One electron on the bare nuclei of C₄H₇N (SMILES CC(C)C#N)

The 12 nuclei of C₄H₇N are fixed by this idealized Z-matrix, in bohr and degrees:
C1
C2 C1 2.88
C3 C2 2.88 C1 110.7
C4 C2 2.78 C1 110.3 C3 −122
N5 C4 2.19 C2 180
H6 C1 2.07 C2 110.8 C3 −59
H7 C1 2.07 C2 110.9 C3 −179
H8 C1 2.07 C2 111.5 C3 61
H9 C2 2.07 C1 108.3 H6 60
H10 C3 2.07 C2 110.8 C1 59
H11 C3 2.07 C2 110.9 C1 179
H12 C3 2.07 C2 111.5 C1 −61
One nonrelativistic electron in ℝ³ has H = −½Δ − Σ Zᵢ/rᵢ in atomic units. We enclose the deepest levels of this ion, C₄H₇N³⁷⁺.

Bounds are rounded outwards (lower ones down, upper ones up). Percentages come from the printed numbers.

Near a nucleus Z, the other 11 attract by Φ + U₁ + U₂ + …, where the multipole Uₗ has the angular mean square (Mₗrˡ)²/(2l+1), so M₁ is the field. Its 1s level should be near e = −Z²/2 − Φ. Distances are shown rounded, but all sums use them unrounded.
C1: Φ = 6/2.88 + 6/4.74 + 6/4.65 + 7/6.55 + 3×1/2.07 + 1/4.04 + 1/5.21 + 1/6.55 + 1/5.26 ≈ 7.941, so e ≈ −25.941. The fields, 0.72 from C2, 0.28 from C4, 0.27 from C3, 0.23 from H6 and 7 more, combine to M₁ = 1.18; M₂ = 0.235 and M₃ = 0.189.
C2: Φ = 2×6/2.88 + 6/2.78 + 7/4.97 + 4×1/4.10 + 2×1/4.12 + 1/2.07 ≈ 9.678, so e ≈ −27.678. The fields, 0.78 from C4, 0.72 from C1, 0.72 from C3, 0.28 from N5 and 7 more, combine to M₁ = 0.687; M₂ = 0.206 and M₃ = 0.261.
C3: Φ = 6/4.74 + 6/2.88 + 6/4.64 + 7/6.54 + 1/5.21 + 1/6.55 + 1/5.26 + 1/4.05 + 3×1/2.07 ≈ 7.945, so e ≈ −25.945. The fields, 0.72 from C2, 0.28 from C4, 0.27 from C1, 0.23 from H10 and 7 more, combine to M₁ = 1.18; M₂ = 0.234 and M₃ = 0.189.
C4: Φ = 6/4.65 + 6/2.78 + 6/4.64 + 7/2.19 + 1/6.45 + 1/5.13 + 1/5.18 + 1/3.97 + 1/6.44 + 1/5.12 + 1/5.17 ≈ 9.279, so e ≈ −27.279. The fields, 1.5 from N5, 0.78 from C2, 0.28 from C3, 0.28 from C1 and 7 more, combine to M₁ = 0.191; M₂ = 1.02 and M₃ = 0.201.
N5: Φ = 6/6.55 + 6/4.97 + 6/6.54 + 6/2.19 + 1/8.49 + 1/6.69 + 1/6.74 + 1/5.97 + 1/8.48 + 1/6.67 + 1/6.73 ≈ 6.779, so e ≈ −31.279. The fields, 1.3 from C4, 0.24 from C2, 0.14 from C3, 0.14 from C1 and 7 more, combine to M₁ = 1.87; M₂ = 0.665 and M₃ = 0.275.

Cutting space into disjoint balls and their exterior, with Neumann conditions, lowers every level. For a nucleus alone in a ball of radius d, the slopes of hydrogen's regular s and p solutions at Zd give floors, in units of Z²: N (d = 0.8) has its first two levels above −0.503×49 and −0.181×49; C (d = 0.9) has its first two levels above −0.504×36 and −0.183×36; H (d = 0.6) has no level under −2.557. In C2's ball the others attract by at most Σ Z/(distance − 0.9) ≈ 2×6/1.98 + 6/1.88 + 7/4.07 + 4×1/3.20 + 2×1/3.22 + 1/1.17, which rounds up to 13.7. The exterior's potential is harmonic, so it is lowest on some ball's surface. For each ball, here are that attraction, the floors under its first two levels, and the floor under the potential on its surface.
ball | others | first | second | surface
C1, C3 | 11.0 | −29.2 | −17.6 | −17.7
C2 | 13.7 | −31.9 | −20.3 | −20.4
C4 | 13.5 | −31.7 | −20.1 | −20.2
N5 | 9.0 | −33.7 | −17.9 | −17.8
H9 (the worst H) | 12.1 | −14.7 | – | −13.8
So at most 5 levels lie under ρ = −20.4, set by C2's surface, and the ground energy is at least −33.7, against −722 for the united atom.

With that count, Temple's lower bound lies about σ²/(−20.4 − e) under the energy of a trial function with variance σ². A plain 1s has σ² ≈ M₁²/Z² + 9M₂²/2Z⁴ + 45M₃²/Z⁶. The factor 1 + Σ Uₗ(1/(lZ²) + r/((l+1)Z)), over l ≤ L, cancels those multipoles and gains about 9M₁²/4Z⁴ + 15M₂²/2Z⁶ + 525M₃²/8Z⁸.
C1: σ² ≈ 1.18²/36 + 0.235²/288 + 0.189²/1037 ≈ 0.039, and with every remainder bounded it is at most 0.039, costing 0.039/5.54 = 0.0070. Polarizing gains 0.0024 + 8.9×10⁻⁶ + 1.4×10⁻⁶, and leaves σ² ≤ 0.00044, 0.00012, 6.6×10⁻⁵ for L = 1, 2, 3.
C2: σ² ≈ 0.687²/36 + 0.206²/288 + 0.261²/1037 ≈ 0.013, and with every remainder bounded it is at most 0.014, costing 0.014/7.28 = 0.0019. Polarizing gains 0.00082 + 6.8×10⁻⁶ + 2.7×10⁻⁶, and leaves σ² ≤ 0.00022, 9.0×10⁻⁵, 1.2×10⁻⁵ for L = 1, 2, 3.
C3: σ² ≈ 1.18²/36 + 0.234²/288 + 0.189²/1037 ≈ 0.039, and with every remainder bounded it is at most 0.039, costing 0.039/5.55 = 0.0070. Polarizing gains 0.0024 + 8.8×10⁻⁶ + 1.4×10⁻⁶, and leaves σ² ≤ 0.00044, 0.00012, 6.6×10⁻⁵ for L = 1, 2, 3.
C4: σ² ≈ 0.191²/36 + 1.02²/288 + 0.201²/1037 ≈ 0.0047, and with every remainder bounded it is at most 0.0049, costing 0.0049/6.88 = 0.00071. Polarizing gains 6.3×10⁻⁵ + 0.00017 + 1.6×10⁻⁶, and leaves σ² ≤ 0.0039, 9.6×10⁻⁵, 4.6×10⁻⁵ for L = 1, 2, 3.
N5: σ² ≈ 1.87²/49 + 0.665²/534 + 0.275²/2614 ≈ 0.072, and with every remainder bounded it is at most 0.073, costing 0.073/10.9 = 0.0067. Polarizing gains 0.0033 + 2.8×10⁻⁵ + 8.6×10⁻⁷, and leaves σ² ≤ 0.0014, 0.00015, 0.00011 for L = 1, 2, 3.

Lehmann's method treats the 5 functions together: if (H−λ)(H−ρ) is negative on the span of m of them, m levels lie between λ and ρ. Terms between sites are bounded by Cauchy–Schwarz. This and Ritz's upper bounds take 0.6 s of interval arithmetic. The table has each level's enclosure without polarization, its widths before rounding as L grows, and the best enclosure.
level | near | L=0 | widths at L=1, 2, 3 | best | width/Φ
1 | N5 | [−31.2862, −31.2794] | 0.0001, 1×10⁻⁵, 9×10⁻⁶ | [−31.282781, −31.282771] | 0.0001%
2 | C2 | [−27.6794, −27.6775] | 3×10⁻⁵, 1×10⁻⁵, 2×10⁻⁶ | [−27.678343, −27.678339] | 4×10⁻⁵%
3 | C4 | [−27.27975, −27.27903] | 0.0006, 2×10⁻⁵, 1×10⁻⁵ | [−27.279281, −27.279270] | 0.0001%
4 | C3 | [−25.9520, −25.9448] | 8×10⁻⁵, 2×10⁻⁵, 1×10⁻⁵ | [−25.94727, −25.94725] | 0.0003%
5 | C1 | [−25.9486, −25.9414] | 8×10⁻⁵, 2×10⁻⁵, 1×10⁻⁵ | [−25.94388, −25.94386] | 0.0003%

Only the rounding of the Z-matrix makes Φ differ within {C1, C3}, which symmetry would make equivalent. The C levels spread over at least 1.73, from C2 up to C1. To more digits N5's e is in [−31.2794310, −31.2794309], so level 1 lies between 0.00334 and 0.00336 below it. The balls' −33.7 was 7.7% too low.